48 spin-polarized electrons in a three-dimensional parabolic dot

N = 48 spin-polarized electrons have H = Σ½(pᵢ² + rᵢ²) + ΣV(rᵢⱼ) on ℝ³, in oscillator units, with V = 2/r for each of 1128 pair distances r. This is Hooke's atom with ω = 1/4 in atomic units. E is the ground-state energy.

Bounds are rounded outwards (lower ones down, upper ones up), and the constants in the Onsager bound in the safe direction. Gaps come from the printed numbers.

Filling shells gives 1 × 1.5 + 3 × 2.5 + 6 × 3.5 + 10 × 4.5 + 15 × 5.5 + 13 × 6.5 = 242 for V = 0, of which 240.5 is internal. Keeping fractions x of the internal kinetic energy and y of the trap leaves 240.5√(xy).

Tangent: convexity in r² gives 1/r ≥ 3/(2 × 4.9) − r²/(2 × 4.9³). Over 1128 pairs that uses 48 × 2/4.9³ = 0.81599 of the trap, so E ≥ 1.5 + 240.5√0.18401 + 3384/4.9, at least 795.27.

Pairs: give them 0.15 of the kinetic energy and 0.85 of the trap, as 0.3p²/48 + 0.85r²/96 + 2/r each. Its levels are certified to be at least 0.6341 in odd states. So E ≥ 1.5 + 240.5√(0.85 × 0.15) + 1128 × 0.6341 ≥ 802.64. Giving them everything, as Hall and Post do, yields 786.24.

Onsager: centre a countercharge 48 on the centre of mass, ρ = 0, filling a ball of radius 4.85. Its potential is at least 72(1 − ρ²/70.5675)/4.85, and its self-energy is 1382.4/4.85. Spreading each electron in a ball of radius 4.85/∛48 costs at most 0.9∛48/4.85. As field energy is positive, ΣV + 0.84149 × ½Σρᵢ² ≥ 2 × (427.546 − 32.371) up to rounding, so E ≥ 1.5 + 240.5√0.15851 + 790.350, at least 887.60.

From above, average the C(21, 13) determinants of least quanta at internal frequency Ω. By relative quanta q, with 1/r in units of √(Ω/2π):
q | pairs | ⟨1/r⟩ | product
1 | 4605/16 | 4/3 | 383.750
3 | 390 | 1 | 390.000
5 | 2331/8 | 5/6 | 242.813
7 | 132 | 35/48 | 96.250
9 | 429/16 | 21/32 | 17.596
The sum is 1130.409, so the energy is 1.5 + 120.25(Ω + 1/Ω) + 901.936√Ω, and Ω = 0.37 gives E ≤ 919.62.

Relative to the shift 919.62 − 242, the gaps are 18% for the tangent, 17% for pairs and 4.7% for Onsager, so 887.60 ≤ E ≤ 919.62.

For other N:
N | free | tangent point | tangent bound | radius | Onsager | Ω | upper
24 | 97 | 4 | 256.25 | 3.95 | 277.34 | 0.46 | 291.09
47 | 235.5 | 4.85 | 768.34 | 4.8 | 856.90 | 0.38 | 888.10
49 | 248.5 | 4.95 | 822.45 | 4.85 | 918.78 | 0.37 | 951.51
96 | 606 | 6.05 | 2483.08 | 5.95 | 2836.40 | 0.3 | 2910.72